A spin-3 Bose gas with collision energies 5, 0, 2, 2: bounds for all particle numbers

N bosons of spin f = 3 share one spatial mode, so each has 7 states. With n_F the number of pairs of total spin F = 0, 2, 4, 6,
H = 5 n₀ + 2 n₄ + 2 n₆.
Bound the ground-state energy E_N for every N, and the energy per pair e = lim 2E_N/N².

Bounds are rounded outwards (lower ones down, upper ones up). Gaps and percentages come from the printed numbers.

The energy per pair is linear in the fractions x_F of pairs with each F, and any condensate bounds it from above. In one Zeeman state the x_F are squared Clebsch–Gordan coefficients, and the energies are about 2 for |3⟩, 2 for |2⟩, 1.429 for |1⟩ and 2.048 for |0⟩. The lowest has x = (0, 2/7, 20/77, 5/11). Among all superpositions of two Zeeman states, the following have the two lowest interior minima. The state √p |3⟩ + √(1 − p) |−2⟩ has 2 p² + 2 (1 − p)² + (34/21) p(1 − p), which is 59/42 ≤ 1.405 at p = 1/2. The state √p |2⟩ + √(1 − p) |0⟩ has 2 p² + (43/21) (1 − p)² + (44/21) p(1 − p), which is 1322/861 ≤ 1.536 at p = 21/41. A search over all 7 amplitudes finds nothing below the best of these, so e ≤ 1.405, with x ≈ (0, 0.298, 0.308, 0.394).

For k = 1, …, 6, the rank-k multipole's square, N + 2 Σ R_k(F) n_F with the 6j symbol R_k(F) = 7{3 3 F; 3 3 k}, isn't negative. So G_k = Σ R_k(F) x_F ≥ −1/(N − 1), which tends to 0. Minimizing over the x_F under such conditions bounds e from below. Start from e ≥ 0 at x₂ = 1, and each time impose the violated one that gains most.
1. G₄ = (198 x₀ − 99 x₂ + 97 x₄ + 9 x₆)/198 is −0.5 there. Imposing G₄ ≥ 0 gives e ≥ 1.010, at x₂ = 97/196 and x₄ = 99/196. In its place, G₁ (which was −0.75) would give 1.000.
2. G₁ = (−12 x₀ − 9 x₂ − 2 x₄ + 9 x₆)/12 is −0.455 there. Imposing G₁ ≥ 0 gives e ≥ 1.357, at x₂ = 9/28, x₄ = 45/154 and x₆ = 17/44. In its place, G₂ (which was −0.096) would give 1.108.
All 6 now hold. As Σ x_F = 1,
5 x₀ + 2 x₄ + 2 x₆ = 19/14 + (11/7) G₄ + (16/21) G₁ + (17/6) x₀,
so for every N, (19/14) N(N − 1) − (7/3) N ≤ 2E_N ≤ (59/42) N(N − 1).

Unrounded, the best condensate has G₁ ≈ 0.021, G₂ ≈ 0.10, G₃ ≈ 0.17, G₄ ≈ 0.020, G₅ ≈ 0.21, G₆ ≈ 0.14. With its energy rounded up to 1.405, the excess of 0.048 over 1.357 comes from the certificate's terms (multiplier times value in the unrounded state), led by (11/7)·0.0202 for G₄ (66%) and (16/21)·0.0208 for G₁ (33%). The other 1% is rounding.

Any q of the bosons have at least the q-particle ground energy, so that energy per pair also bounds e. It can be taken for the plain H, or after subtracting the best multiples of the G_k.
q | levels | e ≥, plain | e ≥, with G_k | gap | time
2 | 4 | 0.000 | 1.357 | 14% | <1 ms
3 | 8 | 0.777 | 1.357 | 14% | 30 ms
4 | 18 | 0.951 | 1.357 | 14% | 70 ms
6 | 58 | 1.129 | 1.357 | 14% | 0.1 s
8 | 151 | 1.207 | 1.357 | 14% | 0.2 s
12 | 676 | 1.277 | 1.357 | 14% | 1 s
Gaps are shares of 7/4 − 1.405, the gain over the mean pair energy. So 1.357 ≤ e ≤ 1.405. With the energy capped at that upper bound, the linear program proves that the optimal condensate has x₀ ≤ 0.017 and a spin per boson, √(12 G₁), of at most 0.87.

At finite N, the bounds on E_N are:
N | ≥ (same certificate) | ≥ (linear program at this N) | ≤ (diagonalization) | ≤ (condensate)
8 | 28.6 | 28.6 | 33.9 | 39.4
9 | 38.3 | 38.3 | 44.4 | 50.6
12 | 75.5 | 75.5 | 84.4 | 92.8
16 | 144.1 | 144.1 | 157.4 | 168.6
24 | 346.5 | 346.5 | 370.9 | 387.8